Random pinning in a harmonic Union Jack lattice: the zero-point energy

Atoms of mass 1 (A) and 2 (B) on the infinite Union Jack lattice (a square lattice of A sites, with a B site in every square joined to its corners) have one displacement x each. An A site (1/2 of all) has 4 square bonds and 4 diagonal bonds, and a B site has 4 diagonal bonds. A bond costs ½K(x_i − x_j)², with K = 1 (square) and 1 (diagonal), and each site has a tether 2x². Independently, with probability 1/3, each tether is removed.
Bound the quantum ground-state energy per atom, e, with ħ = 1.

Bounds and ranges, including those in percent, are rounded outwards (lower ends down, upper ends up). Gaps and other percentages come from the printed bounds.

Let ξ = 1 or 0 be the factor on a tether's stiffness, so that ξ_k = ⟨ξᵏ⟩ = 2/3 for every k ≥ 1. With D the force-constant matrix in mass-weighted coordinates, e = ½ tr √D per atom. This is 1.354856 to 1.354857 if every ξ = 1, and 1.030116 to 1.030148 if every ξ = 0. It is jointly concave in the ξ's and, as a trace norm, jointly convex in their square roots. By Jensen's inequality, the uniform crystal with ξ = 2/3 gives e ≤ 1.2587, and that with ξ = 4/9 = ⟨√ξ⟩² gives e ≥ 1.1893. Raising one ξ lowers D^(−1/2), and with it the slope of e in any other, so e is also concave in the probability. Two pure domains thus give e ≥ 2/3 × 1.354856 + 1/3 × 1.030116 ≥ 1.2466.

At most μ₀ = 1 mode per atom can have ω > 0. The moments μ_k = tr Dᵏ per atom are sums over closed walks on the atoms. Staying has the weight (8 + 4ξ)/m on A and (4 + 4ξ)/m on B, and stepping along a bond −K/m. Using one tether j times brings a factor ξ_j:
μ₁ = 5 + 3ξ₁ = 7
μ₂ = 38 + 36ξ₁ + 10ξ₂ = 206/3
μ₃ = 332 + 438ξ₁ + 204ξ₂ + 36ξ₃ = 784
μ₄ = 3067 + 5200ξ₁ + 3328ξ₂ + 96ξ₁² + 1056ξ₃ + 136ξ₄ = 28769/3

Now 2e sums ω over the modes, and μ_k sums ω²ᵏ. By Hölder's inequality, e ≤ ½√(μ₀μ₁) ≤ 1.3229 and e ≥ ½√(μ₁³/μ₂) ≥ 1.1174. Polynomials that are nonnegative for ω ≥ 0 and have no odd power beyond ω, summed over the modes, do better:
(ω − 2)²(ω − 3.5)²(ω² + 11ω + 37.25) = ω⁶ − 39.5ω⁴ + 850.3125ω² − 2329.25ω + 1825.25 ≥ 0, so 4658.5e ≤ 1825.25μ₀ + 850.3125μ₁ − 39.5μ₂ + μ₃, or e ≤ 1.2556.
ω(ω − 3)⁴(ω³ + 12ω² + 52.2ω + 86.4) = ω⁸ − 37.8ω⁶ + 567ω⁴ − 5103ω² + 6998.4ω ≥ 0, so 13996.8e ≥ 5103μ₁ − 567μ₂ + 37.8μ₃ − μ₄, or e ≥ 1.2025.

Such polynomials with n double roots need the moments up to μ_2n, and the best roots are Gauss nodes. The moments are exact, from an expansion in the fluctuations of ξ with the listed number of terms.
n | μ_2n/μ_(2n−1) | terms | e ≥ | e ≤ | gap/upper bound | seconds from n − 1 to n
2 | 12.2 | 72 | 1.220 | 1.255 | 2.8% | 0.002
3 | 13.0 | 276 | 1.2411 | 1.2499 | 0.70% | 0.003
4 | 13.5 | 1000 | 1.2457 | 1.2489 | 0.26% | 0.004
5 | 13.8 | 3520 | 1.24793 | 1.24863 | 0.056% | 0.01
6 | 14.0 | 12106 | 1.248404 | 1.248594 | 0.015% | 0.04
8 | 14.4 | 136508 | 1.248549 | 1.248577 | 0.0022% | 0.7
10 | 14.6 | 1485248 | 1.248571 | 1.248576 | 0.00040% | 13
In all, 1.248571 ≤ e ≤ 1.248576.

The random mixture lies 0.156% to 0.158% above two pure domains. At other probabilities, with n = 9:
probability | μ₁ | μ₂ | e ≥ | e ≤ | excess over domains
0.1 | 7.7 | 79.4 | 1.323099 | 1.323101 | 0.053% to 0.055%
0.25 | 7.25 | 72.5 | 1.275260 | 1.275267 | 0.124% to 0.126%
0.5 | 6.5 | 61 | 1.194879 | 1.194908 | 0.199% to 0.204%
0.75 | 5.75 | 49.5 | 1.113347 | 1.113500 | 0.18% to 0.20%
0.9 | 5.3 | 42.6 | 1.06347 | 1.06391 | 0.08% to 0.13%